A donor in a parabolic well

The confinement has ω_z = 1. In effective atomic units and without spin, H = ½p² + ½z² − 1/r. Enclose E, the lowest level with L_z = m = 2 and even parity under z → −z, in the 3D continuum.

Bounds, including intermediate ones, are rounded outwards (lower ones down, upper ones up). Gaps and percentages come from the printed numbers.

Expanded, H = H₀ − 1/r with H₀ = ½p² + ½z². Its spectrum in the sector starts at E₀ = 0.5·1 = 0.5.

Dropping the harmonic terms leaves the Coulomb level n = 3, so E ≥ −1/18. Giving 0.205p² to the attraction puts its level n = 3 at −(1/18)/0.41. Then H₀ − 0.205p² starts at 0.5·√0.59 ≥ 0.38405. Together, E ≥ 0.24854. From above, the trial function r² e^(−λr) with nℓ = 3d has ⟨H⟩ = 0.5λ² − (1/3)λ + 1/λ², and λ = 1.3 gives E ≤ 1.00339.

To prove E ≥ ε, show that H − ε has no negative eigenvalue. For a share t of the kinetic energy, write H − ε = [t(p² + λ²)/2 − 1/r] + W. The bracket is diagonal in the Sturmians, which are Coulomb functions with the common exponent λ and ⟨1/r⟩ = 1. Its entries are tλn − 1, with n = radial nodes + ℓ + 1, so only the first few are negative. If W ≥ 0, then W ≥ WP(PWP)⁻¹PW for any projector P (Aronszajn), and with P on a few Sturmians that leaves a finite matrix. For one function φ, with w = ⟨s, Wφ⟩ on each Sturmian s, the determinant changes sign, so that one negative eigenvalue is lifted, if ⟨φ, Wφ⟩ + Σw²/(tλn − 1) < 0. Sturmians left out of a table have w = 0.

Take t = 0.17, λ = 1.5 and ε = 0.26. Then H₀ − 0.085p² starts at 0.5·√0.83 ≥ 0.45552. That is at least ε + tλ²/2 = 0.45125, so W ≥ 0. For the single Sturmian φ with nℓ = 3d,
  Wφ = [3.735/r − 1.385 + ½z²]φ.
The table has each operator's element between s and φ at λ = 1. By scaling, w is their sum with the weights −1.385/1.5 ≈ −0.923333 and 0.5/1.5³ ≈ 0.148148, plus 3.735 for s = φ.
s (nℓ) | overlap | z² | w | tλn − 1 | w²/(tλn − 1)
3d | 3 | 6 | 1.854 | −0.235 | −14.63
4d | −√6/2 | −3√6 | 0.04219 | 0.02 | 0.08900
5d | 0 | 6√21/7 | 0.5819 | 0.275 | 1.231
5g | 0 | 30√7/7 | 1.680 | 0.275 | 10.26
6d | 0 | −3√14/14 | −0.1188 | 0.53 | 0.02663
6g | 0 | −3√70/7 | −0.5312 | 0.53 | 0.5324
The last column and ⟨φ, Wφ⟩ = 1.854 add up to −0.64 < 0. That lifts the bracket's only negative entry, so E ≥ 0.26.

Now P takes all Sturmians with n ≤ N. The upper bound is Rayleigh–Ritz's in the same shells, with its own λ, and both are checked in interval arithmetic.
N | functions | λ | t | lower | upper | gap/binding | seconds, given λ
3 | 1 | 1.5 | 0.17 | 0.26 | 1.01 | 9.6 | 0.01
4 | 2 | 1.1 | 0.24 | 0.28 | 0.96 | 8.7 | 0.02
5 | 4 | 1.6 | 0.13 | 0.29 | 0.68 | 5.0 | 0.02
7 | 9 | 1.2 | 0.18 | 0.323 | 0.56 | 3.0 | 0.02
9 | 16 | 1.2 | 0.16 | 0.343 | 0.508 | 2.1 | 0.02
12 | 30 | 1.5 | 0.099 | 0.359 | 0.472 | 1.4 | 0.02
16 | 56 | 2 | 0.053 | 0.377 | 0.444 | 0.86 | 0.03
22 | 110 | 2 | 0.045 | 0.396 | 0.4285 | 0.42 | 0.05
30 | 210 | 2.5 | 0.026 | 0.410 | 0.4233 | 0.17 | 0.1
42 | 420 | 2.5 | 0.0237 | 0.4198 | 0.42188 | 0.027 | 0.9
53 | 676 | 3 | 0.0165 | 0.42146 | 0.42176 | 0.0038 | 3
The binding energy obeys 0.07824 ≤ E₀ − E ≤ 0.07854, and relative gaps use its lower end. The earlier lower bounds fall short of the best upper one by 610% (free atom), 221% (shared kinetic energy) and 207% (one-function projection).

Keeping only the lowest angular momenta, at N = 30 and the same λ, with t searched afresh:
max ℓ | its weight in ψ at N = 53 (uncertified) | lower | upper
2 | 0.4674 | 0.21 | 0.94
4 | 0.2257 | 0.26 | 0.66
6 | 0.1297 | 0.31 | 0.56
8 | 0.0750 | 0.327 | 0.500
10 | 0.0432 | 0.351 | 0.472

The best Ritz function's moments (uncertified), with the first trial's in brackets, are ⟨1/r⟩ ≈ 0.154 (0.433), ⟨x² + y²⟩ ≈ 68.7 (7.10) and ⟨z²⟩ ≈ 0.499 (1.18).

Other levels, bounded the same way:
sector | level | lower | upper | level − E ≥ | ≤
m = 0, even in z | 1 | −0.245936 | −0.245894 | −0.667696 | −0.667354
m = 0, odd in z | 1 | 1.066234 | 1.066253 | 0.644474 | 0.644793
m = 1, even in z | 1 | 0.305137 | 0.305140 | −0.116623 | −0.116320

Varying a factor on the confining frequencies:
factor | E₀ | binding at least | at most
0.3 | 0.15 | 0.075504 | 0.075506
0.7 | 0.35 | 0.07763 | 0.07802
1 | 0.5 | 0.07824 | 0.07854